Adsorbed layer on the square lattice, with V₁, V₂, V₃ and W

The infinite square lattice consists of the integer points (x, y), with metric R² = x² + y². Each site has an occupation n = 0 or 1, and H = Σ V nᵢnⱼ + Σ W nᵢnⱼnₖ, counting each pair once, with couplings labelled by symmetry class. The particles model adatoms on the hollow sites of an fcc(100) face, ignoring any lower symmetry of the substrate. W acts on every image of the triangle (0,0), (1,0), (2,1) (8 per site).

class | R² | example | pairs per site
1 | 1 | (0,0) to (1,0) | 2
2 | 2 | (0,0) to (1,1) | 2
3 | 4 | (0,0) to (2,0) | 2

Bound the least energy per site E₀ at each coverage θ from 0 to 1, for (V₁, V₂, V₃, W) = (12, 3, −4, 2), (10, 1, 2, −1), (20, 8, 7, −3), (6, 4, 2, −1) and (−5, −2, 1, 1).

With spatial averages θ = ⟨n⟩, P = ⟨nᵢnⱼ⟩ and T = ⟨nᵢnⱼnₖ⟩, the energy per site is E = 2V₁P₁ + 2V₂P₂ + 2V₃P₃ + 8WT. An inequality that holds in every state of a small cluster can be averaged over all the cluster's symmetry images. That makes it a linear constraint on these moments in any configuration, periodic or not. Below, a, b, c, … are the values on a cluster's sites, in order, and brackets give the classes of their pairs. Coexisting domains of two structures attain the chord between their points (θ, E). Kanamori's method proves a chord to be E₀ by writing E minus the chord as a sum of nonnegative terms.

For (12, 3, −4, 2), E = 24P₁ + 6P₂ − 8P₃ + 16T. A search of periodic cells suggests these structures, with moments (θ, P₁, P₂, P₃, T):
I: the empty lattice; (0, 0, 0, 0, 0); E = 0
II: particles only at (0,0), with periods (2,0), (0,2) (4-site 2×2 cell); (1/4, 0, 0, 1/4, 0); E = −2
III: particles only where x + y ≡ 0 mod 2 (2-site √2×√2 cell); (1/2, 0, 1/2, 1/2, 0); E = −1
IV: vacancies only at (0,0), with periods (2,0), (0,2) (4-site 2×2 cell); (3/4, 1/2, 1/2, 3/4, 1/4); E = 13
V: the full lattice; (1, 1, 1, 1, 1); E = 38

On the pair a (0,0), b (2,0) [in class 3], L₁ = ⟨b(1−a)⟩ = θ − P₃ ≥ 0.
Chord I–II is exact, as E + 8θ = 8L₁ + 24P₁ + 6P₂ + 16T ≥ 0.
On the square a (0,0), b (1,0), c (0,1), d (1,1) [ab, ac, bd, cd in class 1; ad, bc in 2], the integer N = a+b+c+d has ⟨N⟩ = 4θ and ⟨N²⟩ = 4θ + 8P₁ + 4P₂, so (N−1)(N−2) ≥ 0 gives L₂ = 1 − 4θ + 4P₁ + 2P₂ ≥ 0.
Chord II–III is exact, as E − (4θ − 3) = 8L₁ + 3L₂ + 12P₁ + 16T ≥ 0.
On (0,0), (1,0) [in class 1], L₃ = ⟨(1−a)(1−b)⟩ = 1 − 2θ + P₁ ≥ 0.
On the sites of L₂, N = a+b+c+d has ⟨N⟩ = 4θ and ⟨N²⟩ = 4θ + 8P₁ + 4P₂, so (N−2)(N−3) ≥ 0 gives L₄ = 3 − 8θ + 4P₁ + 2P₂ ≥ 0.
On a (−1,−1), b (0,0), c (1,0), d (0,1) [ab, cd in class 2; abc, abd in T], L₅ = ⟨abcd + a(1−b)(1−c)(1−d) + (1−a)(1−c)(1−d)⟩ = 1 − 2θ + 2T ≥ 0.
Chord III–IV is exact, as E − (56θ − 29) = 8L₁ + 12L₃ + 3L₄ + 8L₅ ≥ 0.
On (0,0), (1,1) [in class 2], L₆ = ⟨(1−a)(1−b)⟩ = 1 − 2θ + P₂ ≥ 0.
On (0,0), (1,0), (2,1) [ab in 1; bc in 2; abc in T], L₇ = ⟨b(1−a)(1−c)⟩ = θ − P₁ − P₂ + T ≥ 0.
Chord IV–V is exact, as E − (100θ − 62) = 8L₁ + 40L₃ + 22L₆ + 16L₇ ≥ 0.

So at chemical potential μ the ground state has θ = 1/4 for −8 < μ < 4, θ = 1/2 for 4 < μ < 56 and θ = 3/4 for 56 < μ < 100. A linear program at fixed θ also bounds E₀, starting from the range that the one-site moment leaves each term alone (Fréchet's inequalities). The table gives its bound at the θ of II, III and IV as larger clusters are admitted, and the worst gap there, relative to the 17/2 by which III beats a random arrangement with the same θ, which has E = 15/2.

θ | 1/4 | 1/2 | 3/4 | gap
each term alone (Fréchet) | −2 | −4 | 13 | 35%
plus L on ≤ 3 sites | −2 | −4 | 13 | 35%
plus L on ≤ 4 sites | −2 | −1 | 13 | 0

For (10, 1, 2, −1), E = 20P₁ + 2P₂ + 4P₃ − 8T. The candidates are:
I: θ = 0, E = 0
VI: particles only where 2x − y ≡ 0 mod 5 (5-site √5×√5 cell); (1/5, 0, 0, 0, 0); E = 0
VII: particles only where x − y ≡ 0 mod 3 (3-site cell); (1/3, 0, 1/6, 0, 0); E = 1/3
III: θ = 1/2, E = 3
VIII: vacancies only where x − y ≡ 0 mod 3 (3-site cell); (2/3, 1/3, 1/2, 1/3, 1/3); E = 19/3
V: θ = 1, E = 18

On (0,0), (1,0), (2,1) [ab in class 1; abc in T], L₈ = ⟨ab(1−c)⟩ = P₁ − T ≥ 0.
Chord I–VI is exact, as E = 8L₈ + 12P₁ + 2P₂ + 4P₃ ≥ 0.
On the centred square a (0,−1), b (−1,0), c (0,0), d (1,0), e (0,1) [ac, bc, cd, ce in 1; ab, ad, be, de in 2; ae, bd in 3], N = a+b+c+d+e has ⟨N⟩ = 5θ and ⟨N²⟩ = 5θ + 8P₁ + 8P₂ + 4P₃, so (N−1)(N−2) ≥ 0 gives L₉ = 1 − 5θ + 4P₁ + 4P₂ + 2P₃ ≥ 0.
Chord VI–VII is exact, as E − ((5/2)θ − 1/2) = 8L₈ + (1/2)L₉ + 10P₁ + 3P₃ ≥ 0.
On (0,0), (1,0), (2,0) [ab, bc in 1; ac in 3], (a+b+c−1)(a+b+c−2) ≥ 0 gives L₁₀ = 1 − 3θ + 2P₁ + P₃ ≥ 0.
Chord VII–III is exact, as E − (16θ − 5) = L₂ + 8L₈ + 4L₁₀ ≥ 0.
Chord III–VIII is exact, as E − (20θ − 7) = L₄ + 8L₈ + 4L₁₀ ≥ 0.
On the sites of L₁, L₁₁ = ⟨(1−a)(1−b)⟩ = 1 − 2θ + P₃ ≥ 0.
On a (0,−1), b (1,0), c (2,0), d (0,1) [bc in 1; ab, bd in 2; ad in 3; abc, bcd in T], L₁₂ = ⟨abd(1−c) + c(1−a)(1−d) + (1−a)(1−b)(1−c)(1−d)⟩ = 1 − 3θ + P₁ + 2P₂ + P₃ − 2T ≥ 0.
Chord VIII–V is exact, as E − (35θ − 17) = 13L₃ + 6L₈ + 3L₁₁ + L₁₂ ≥ 0.
So θ = 1/5 for 0 < μ < 5/2, θ = 1/3 for 5/2 < μ < 16, θ = 1/2 for 16 < μ < 20 and θ = 2/3 for 20 < μ < 35. At θ = 2/3 the linear program's bound, with Fréchet's inequalities always kept, drops from 19/3 to 16/3 without L₈. No other single L matters there.

For (20, 8, 7, −3), E = 40P₁ + 16P₂ + 14P₃ − 24T. The candidates are:
I: θ = 0, E = 0
VI: θ = 1/5, E = 0
VII: θ = 1/3, E = 8/3
IX: particles only at (0,0), (2,0), (1,1), (1,2), with periods (3,0), (0,3) (9-site 3×3 cell); (4/9, 1/9, 2/9, 1/9, 1/9); E = 62/9
X: particles only where 2x + y ≡ 0, 1 mod 4 (4-site cell); (1/2, 1/8, 1/4, 1/4, 1/8); E = 19/2
VIII: θ = 2/3, E = 18
V: θ = 1, E = 46

Chord I–VI is exact, as E = 24L₈ + 16P₁ + 16P₂ + 14P₃ ≥ 0.
Chord VI–VII is exact, as E − (20θ − 4) = 24L₈ + 4L₉ + 6P₃ ≥ 0.
On a (0,−1), b (1,0), c (2,0), d (0,1) [bc in 1; ad in 3; abc, bcd in T], L₁₃ = ⟨abd(1−c) + ad(1−b) + bc(1−a)(1−d)⟩ = P₁ + P₃ − 2T ≥ 0.
On a (0,−1), b (0,0), c (1,0), d (2,0), e (0,1), add these lines, whose means follow the arrows:
  −(a + b + c + e) → −4θ
  ab + bc + be + cd → 4P₁
  ac + ce → 2P₂
  ae → P₃
  −(acd + cde) → −2T
Over 2⁵ states the least sum is −1, so L₁₄ = 1 − 4θ + 4P₁ + 2P₂ + P₃ − 2T ≥ 0.
Chord VII–IX is exact, as E − (38θ − 10) = 2L₁₀ + 4L₁₃ + 8L₁₄ ≥ 0.
On a (−1,0), b (0,0), c (1,0), d (2,0), e (0,1), f (1,1), g (0,2), k (1,2), add:
  −2(a + d + e + f) − 3(b + c) → −14θ
  2(bc + ef + eg + fk) + ab + be + cd + cf → 12P₁
  2(ae + df) + bf + ce → 6P₂
  2(ac + bd) → 4P₃
  abf + cde − (aef + def) − 2(aeg + bfk + ceg + dfk) → −8T
Over 2⁸ states the least sum is −4, so L₁₅ = 2 − 7θ + 6P₁ + 3P₂ + 2P₃ − 4T ≥ 0.
On the sites of L₁₅, add:
  −2(a + d + e + f) − 3(b + c) → −14θ
  4ef + 3(eg + fk) + 2bc + ab + be + cd + cf → 16P₁
  3(ae + df) + bf + ce → 8P₂
  2(ac + bd) → 4P₃
  abf + cde − 3(aef + aeg + bfk + ceg + def + dfk) → −16T
Over 2⁸ states the least sum is −4, so L₁₆ = 2 − 7θ + 8P₁ + 4P₂ + 2P₃ − 8T ≥ 0.
Chord IX–X is exact, as E − (47θ − 14) = 4L₁₀ + 4L₁₅ + L₁₆ ≥ 0.
On a (0,0), b (2,0), c (0,1), d (1,1), e (1,2), add:
  −e − 2(a + c + d) → −7θ
  2(ac + cd + de) → 6P₁
  2(ad + bd + ce) → 6P₂
  ab → P₃
  ae − be → 0, in a further class 4, with R² = 5
  −2(ace + ade + bcd + bde) → −8T
Over 2⁵ states the least sum is −2, so L₁₇ = 2 − 7θ + 6P₁ + 6P₂ + P₃ − 8T ≥ 0.
Chord X–VIII is exact, as E − (51θ − 16) = 10L₁₀ + L₁₆ + 2L₁₇ ≥ 0.
Chord VIII–V is exact, as E − (84θ − 38) = 24L₃ + 8L₈ + 6L₁₁ + 8L₁₂ ≥ 0.
So θ = 1/5 for 0 < μ < 20, θ = 1/3 for 20 < μ < 38, θ = 4/9 for 38 < μ < 47, θ = 1/2 for 47 < μ < 51 and θ = 2/3 for 51 < μ < 84.

For (6, 4, 2, −1), E = 12P₁ + 8P₂ + 4P₃ − 8T. The candidates are:
I: θ = 0, E = 0
VI: θ = 1/5, E = 0
XI: particles only where 2x − y ≡ 0, 1 mod 5 (5-site √5×√5 cell); (2/5, 1/10, 1/10, 1/10, 1/20); E = 2
X: θ = 1/2, E = 7/2
VIII: θ = 2/3, E = 20/3
V: θ = 1, E = 16

Chord I–VI is exact, as E = 8L₈ + 4P₁ + 8P₂ + 4P₃ ≥ 0.
On a (0,−1), b (−1,0), c (0,0), d (1,0), e (2,0), f (0,1), g (0,2), add:
  −(a + b + c + d + f) → −5θ
  ac + bc + cd + cf + de + fg → 6P₁
  ab + ad + bf + df → 4P₂
  af + bd → 2P₃
  −(ade + bfg + def + dfg) → −4T
Over 2⁷ states the least sum is −1, so L₁₈ = 1 − 5θ + 6P₁ + 4P₂ + 2P₃ − 4T ≥ 0.
Chord VI–XI is exact, as E − (10θ − 2) = 2L₁₈ ≥ 0.
On a (0,−2), b (0,−1), c (−2,0), d (−1,0), e (0,0), f (1,0), g (2,0), k (0,1), l (0,2), add:
  −2e − 3(b + d + f + k) → −14θ
  ab + be + cd + de + ef + ek + fg + kl → 8P₁
  2(bd + bf + dk + fk) → 8P₂
  2(bk + df) → 4P₃
  −(abd + abf + bcd + bfg + cdk + dkl + fgk + fkl) → −8T
Over 2⁹ states the least sum is −4, so L₁₉ = 2 − 7θ + 4P₁ + 4P₂ + 2P₃ − 4T ≥ 0.
Chord XI–X is exact, as E − (15θ − 4) = 2L₁₄ + L₁₉ ≥ 0.
Chord X–VIII is exact, as E − (19θ − 6) = (1/2)L₄ + (3/2)L₁₀ + (1/2)L₁₇ + L₁₉ ≥ 0.
Chord VIII–V is exact, as E − (28θ − 12) = 8L₃ + 4L₁₂ ≥ 0.
So θ = 1/5 for 0 < μ < 10, θ = 2/5 for 10 < μ < 15, θ = 1/2 for 15 < μ < 19 and θ = 2/3 for 19 < μ < 28.

For (−5, −2, 1, 1), E = −10P₁ − 4P₂ + 2P₃ + 8T. The candidates are:
I: θ = 0, E = 0
XII: particles only where y ≡ 0, 1 mod 4 (4-site cell); (1/2, 3/8, 1/4, 1/4, 1/8); E = −13/4
XIII: vacancies only where y ≡ 0 mod 3 (3-site cell); (2/3, 1/2, 1/3, 1/2, 1/6); E = −4
XIV: vacancies only where 3x − y ≡ 0, 3 mod 11 (11-site cell); (9/11, 15/22, 7/11, 7/11, 1/2); E = −45/11
V: θ = 1, E = −4

On the sites of L₁₀, (a−b+c)(a−b+c−1) ≥ 0 gives L₂₀ = θ − 2P₁ + P₃ ≥ 0.
On (0,0), (1,0), (0,1) [ab, ac in 1; bc in 2], (b+c−a)(b+c−a−1) ≥ 0 gives L₂₁ = θ − 2P₁ + P₂ ≥ 0.
On a (0,0), b (1,0), c (2,0), d (0,1), e (1,1), f (1,2), g (2,2), add:
  2e + b → 3θ
  −(ab + bc + be + de + ef) → −5P₁
  −(ce + eg) → −2P₂
  ac → P₃
  aef + beg + cde + cef + dfg → 5T
Over 2⁷ states the least sum is 0, so L₂₂ = 3θ − 5P₁ − 2P₂ + P₃ + 5T ≥ 0.
Chord I–XII is exact, as E + (13/2)θ = (7/4)L₇ + (3/4)L₂₀ + (1/4)L₂₁ + (5/4)L₂₂ ≥ 0.
On the sites of L₉, N = a+b−c+d+e has ⟨N⟩ = 3θ and ⟨N²⟩ = 5θ − 8P₁ + 8P₂ + 4P₃, so (N−1)(N−2) ≥ 0 gives L₂₃ = 1 − 2θ − 4P₁ + 4P₂ + 2P₃ ≥ 0.
On the sites of L₁₉, add:
  2e − (b + d + f + k) → −2θ
  −(ab + be + cd + de + ef + ek + fg + kl) → −8P₁
  2(bk + df) → 4P₃
  abd + abf + bcd + bfg + cdk + dkl + fgk + fkl → 8T
Over 2⁹ states the least sum is −2, so L₂₄ = 1 − θ − 4P₁ + 2P₃ + 4T ≥ 0.
Chord XII–XIII is exact, as E − (−(9/2)θ − 1) = 6L₇ + (1/2)L₂₃ + (1/2)L₂₄ ≥ 0.
On the sites of L₉, N = a+b−c+d+e has ⟨N⟩ = 3θ and ⟨N²⟩ = 5θ − 8P₁ + 8P₂ + 4P₃, so (N−2)(N−3) ≥ 0 gives L₂₅ = 3 − 5θ − 4P₁ + 4P₂ + 2P₃ ≥ 0.
On a (0,−1), b (1,−1), c (−1,0), d (0,0), e (1,0), f (2,0), g (−1,1), k (0,1), l (1,1), m (0,2), add:
  −2(f + m) − 4l − 5(a + c) − 6(b + g) → −30θ
  −(ab + be + cg + gk) − 2(ad + cd + ef + km) − 3(de + dk + el + kl) → −24P₁
  ae + ck → 2P₂
  2(ak + bl + ce + df + dm + gl) → 12P₃
  2bg − 2fm → 0, in a further class 5, with R² = 8
  2(abf + cgm + elm + fkl) + abc + acg + adg + adl + ael + bcd + bdk + bek + cdl + ckl + deg + egk → 20T
Over 2¹⁰ states the least sum is −22, so L₂₆ = 11 − 15θ − 12P₁ + P₂ + 6P₃ + 10T ≥ 0.
Chord XIII–XIV is exact, as E − (−(3/5)θ − 18/5) = (1/5)L₆ + 6L₇ + (2/5)L₂₅ + (1/5)L₂₆ ≥ 0.
Chord XIV–V is exact, as E − ((1/2)θ − 9/2) = 2L₆ + 8L₇ + L₁₁ + (1/2)L₂₅ ≥ 0.
So θ = 1/2 for −13/2 < μ < −9/2, θ = 2/3 for −9/2 < μ < −3/5 and θ = 9/11 for −3/5 < μ < 1/2. At θ = 1/2 the linear program's bound drops from −13/4 to −18/5 without L₇. No other single L matters there.

The searches whose results were kept took 1 s.